The saturation field of the periodic Anderson model on the triangular lattice

Spin-½ electrons move on an infinite two-dimensional lattice. Each site i also has a second orbital, labelled i′. The bond vectors, in the lattice basis, are (1,0), (0,1), (1,1). Each site has six bonds.

  H = −Σ_bonds t T_ij + Σ_sites [U₂ d_i′ + ε′ n_i′ − v T_ii′],

with T_ij = Σ_σ (c†_iσ c_jσ + h.c.), n_i = n_i↑ + n_i↓ and d_i = n_i↑ n_i↓. Here t = 1, U₂ = 8, ε′ = −2 and v = 0.75. There are n = 2 electrons per site. A field adds −ω times the total Sᶻ. What is the least ω = ω_c at which the state with all spins up is a ground state?

Bounds are rounded outwards (lower ones down, upper ones up), and Lanczos's values of Δ up. Percentages come from the printed bounds.

A lower bound on ω_c. The polarized state cannot hop, and is an eigenstate of H with energy −2 per site. If one flipped spin changes H by Δ, a dilute gas of them wins for ω < −Δ. Apply S⁻_i, summed over the cells R with phase exp(ik·R) at k = (0, π). Lanczos's recursion from this state has the diagonal elements 0, 36/137, ≈0.59767, ≈2.5103, ≈2.7964 and squared couplings 17.125, ≈22.501, ≈22.139, ≈32.750. Numbers marked ≈ are rounded from exact fractions, which the later steps use. Two vectors give Δ = 18/137 − √(324/18769 + 17.125) ≤ −4.0089, and further ones −6.0009, −6.7752 and −7.2241.
A larger basis has every configuration, up to translation, that H reaches in a few steps from a flip within one site. With 130 of them, the lowest Δ is about −3.561 at k = (0, 0), −5.315 at (0, π/2), −7.335 at (0, π), −4.003 at (π/3, −π/3), −6.404 at (2π/3, −2π/3), −8.191 at (2π/3, 2π/3) and −7.667 at (π, π/2). At k = (2π/3, 2π/3) the proved bounds are:
steps | configurations | ω_c is at least
1 | 22 | 5.6760
2 | 64 | 7.4841
3 | 130 | 8.1912
4 | 220 | 8.5315
6 | 472 | 8.8346
8 | 820 | 8.9611
The flip can also fall apart. A hole at k = (2π/3, 2π/3) changes H by at most −3.1100, and a distant down electron at k = (0, 0) by at most −6.0466, so ω_c ≥ 9.1566, which is better.

An upper bound. Spread the terms of one cell of H − ωSᶻ − μ Σ (n_i + n_i′) over equivalent places in a cluster operator h. The whole is then a positive sum of symmetric copies of h, so if all spins up is lowest in each, it is an exact ground state. The table has the least ω for which this was proved, with each type of term's total shared equally and with the shares optimized. Sites are named by position, so 10 is the site at (1,0).
row | sites | bonds | equal weights | optimized | excess over 9.1566 | seconds
(a) | 00 01 | 1 | 12.117 | 12.117 | 32% | <0.1
(b) | 00 01 11 | 3 | 9.158 | 9.158 | 0.015% | 0.3
(c) | 00 01 10 11 | 5 | 10.039 | 9.158 | 0.015% | 7

Row (a), with sites numbered from 1 as listed, has bonds 12. At ω = 12.12 and μ = 0.012, take
  h = −0.75(T_11′ + T_22′)/2 − 3 T_12 + 8(d_1′ + d_2′)/2 − 2.012(n_1′ + n_2′)/2 − 0.012(n_1 + n_2)/2 − 12.12(Sᶻ_1 + Sᶻ_2)/2 − 12.12(Sᶻ_1′ + Sᶻ_2′)/2.
All spins up has −14.144. With Sᶻ lower by ½, 1, 3/2, … the lowest levels exceed that by about 0.0007, 0.002, 3.95, 6.06, 10.01, 12.12, 18.18, 24.24. So ω_c ≤ 12.12. The table's 12.117 has a separate certificate, not shown, with less rounded coefficients.

Row (b) has bonds 12 13 23. At ω = 9.16 and μ = −1.468, take
  h = −0.75(T_11′ + T_22′ + T_33′)/3 − 3(T_12 + T_13 + T_23)/3 + 8(d_1′ + d_2′ + d_3′)/3 − 0.532(n_1′ + n_2′ + n_3′)/3 + 1.468(n_1 + n_2 + n_3)/3 − 9.16(Sᶻ_1 + Sᶻ_2 + Sᶻ_3)/3 − 9.16(Sᶻ_1′ + Sᶻ_2′ + Sᶻ_3′)/3.
All spins up has −8.224. The levels exceed that by about 0.0004, 0.0009, 0.001, 1.65, 3.05, 4.70, 6.11, 7.76, 9.16, 12.21, 15.27, 18.32. So ω_c ≤ 9.16. The table's 9.158 has a separate certificate.

Result: 9.1566 ≤ ω_c ≤ 9.158. So no larger complex can lie more than 0.0014 per flip below the best of the trial states. The upper bound comes from the separate certificate for row (b).